A waveguide of width 2 with two bulges

x | 0 | 1 | 3 | 9 | 10 | 16 | 19 | 21
ceiling | 2 | 3 | 4 | 2 | 3 | 3 | 4 | 2
floor | 0 | 0 | 0 | 0 | 0 | 0 | 0 | 0

Two hard walls run straight between these heights, and level beyond them. Bound the eigenvalues λₙ of −∇² below the continuum.

Bounds are rounded outwards (lower ones down, upper ones up), and all levels with the potential V are rounded down. Gaps and percentages come from the printed numbers, and those over 300% keep two significant digits.

The continuum's edge is π²/4 = 2.467401. A cross-section of width w costs at least V = π²/w², so the lowest level of −f″ + Vf is a lower bound. Trial states f(x) times the local transverse ground state instead see W = V + (π²(a² + ab + b²)/3 + (a − b)²/4)/w², where a and b are the floor's and ceiling's slopes. So every level of −f″ + Wf is an upper bound (Born–Huang).

x | w | a, b | Ww²
0 to 1 | 2 to 3 | 0, 1 | 4π²/3 + 1/4 = 13.41
1 to 3 | 3 to 4 | 0, 1/2 | 13π²/12 + 1/16 = 10.75
3 to 9 | 4 to 2 | 0, −1/3 | 28π²/27 + 1/36 = 10.26
9 to 10 | 2 to 3 | 0, 1 | 4π²/3 + 1/4 = 13.41
10 to 16 | 3 | 0, 0 | π² = 9.870
16 to 19 | 3 to 4 | 0, 1/3 | 28π²/27 + 1/36 = 10.26
19 to 21 | 4 to 2 | 0, −1 | 4π²/3 + 1/4 = 13.41

At the energy edge − κ², the solution that decays on the left starts with f′/f = κ. By Sturm, a level lies lower exactly if f has a node or ends with f′/f < −κ. In unit steps, integrate with each step's least V at κ = 1.3, and with its largest W at κ = 1.1. The integration carries unrounded values.

to x | w there | least V | f′/f | largest W | f′/f
1 | 3 | 1.097 | 0.730 | 3.352 | 1.426
2 | 7/2 | 0.806 | 0.440 | 1.195 | 0.555
3 | 4 | 0.617 | 0.184 | 0.878 | 0.072
4 | 11/3 | 0.617 | 0.012 | 0.763 | −0.481
5 | 10/3 | 0.734 | −0.031 | 0.924 | −1.877
6 | 3 | 0.888 | 0.078 | 1.140 | node
7 | 8/3 | 1.097 | 0.343 | 1.443 | –
8 | 7/3 | 1.388 | 0.663 | 1.885 | –
9 | 2 | 1.813 | 0.963 | 2.566 | –
10 | 3 | 1.097 | 0.669 | 3.352 | –
11 | 3 | 1.097 | 0.597 | 1.097 | –
12 | 3 | 1.097 | 0.575 | 1.097 | –
13 | 3 | 1.097 | 0.568 | 1.097 | –
14 | 3 | 1.097 | 0.566 | 1.097 | –
15 | 3 | 1.097 | 0.565 | 1.097 | –
16 | 3 | 1.097 | 0.565 | 1.097 | –
17 | 10/3 | 0.888 | 0.435 | 1.140 | –
18 | 11/3 | 0.734 | 0.271 | 0.924 | –
19 | 4 | 0.617 | 0.079 | 0.763 | –
20 | 3 | 0.617 | −0.084 | 1.490 | –
21 | 2 | 1.097 | 0.222 | 3.352 | –

The first ends above −1.3 with no node, so no level is below 0.7774. The second has a node, so λ₁ ≤ 1.258. These and finer steps give these levels, where with V only the first is a bound:

step | levels with V | with W
1 | 0.8611, 0.9003, 1.199, 1.334, 1.450, 1.729, 1.917, 2.209, 2.46233 | 1.118, 1.139, 1.351, 1.748, 1.770, 2.297, 2.4254
1/4 | 0.9206, 0.9648, 1.231, 1.437, 1.529, 1.862, 2.024, 2.339 | 1.023, 1.076, 1.294, 1.605, 1.669, 2.111, 2.237
1/32 | 0.9409, 0.9861, 1.241, 1.471, 1.553, 1.905, 2.061, 2.3811 | 0.9994, 1.056, 1.282, 1.567, 1.645, 2.062, 2.190

Cutting off a lead 1.5 widths down with a Robin wall of coefficient κ leaves a tail that costs at least its threshold minus κ². So λₙ is at least the smaller of that and the cut region's n-th level, which finite elements bound by Lehmann–Goerisch. The same functions, with tails that decay at the rate κ, give upper bounds. Binding is the edge minus the upper bound.

n | κ | lower | upper | binding/edge | gap/binding
1 | 1.218 | 0.982935 | 0.982936 | 60.2% | 6.7×10⁻⁵%
2 | 1.196 | 1.03436 | 1.03437 | 58.1% | 0.00070%
3 | 1.095 | 1.26774 | 1.26775 | 48.6% | 0.00083%
4 | 0.9614 | 1.54290 | 1.54291 | 37.5% | 0.0011%
5 | 0.9235 | 1.61433 | 1.61434 | 34.6% | 0.0012%
6 | 0.6803 | 2.00446 | 2.00448 | 18.8% | 0.0043%
7 | 0.575 | 2.13659 | 2.13661 | 13.4% | 0.0060%
8 | 0.1436 | 2.446743 | 2.446755 | 0.84% | 0.058%

Neumann cuts at x = 0 and 21 leave level 9 at or above 2.655, so exactly eight levels lie below the edge. Of the binding energies of the first eight, in steps of 1/32, V gives 103%, 103%, 102%, 108%, 107%, 121%, 123% and 420%, and W gives 99%, 98%, 99%, 97%, 96%, 88%, 84% and nothing.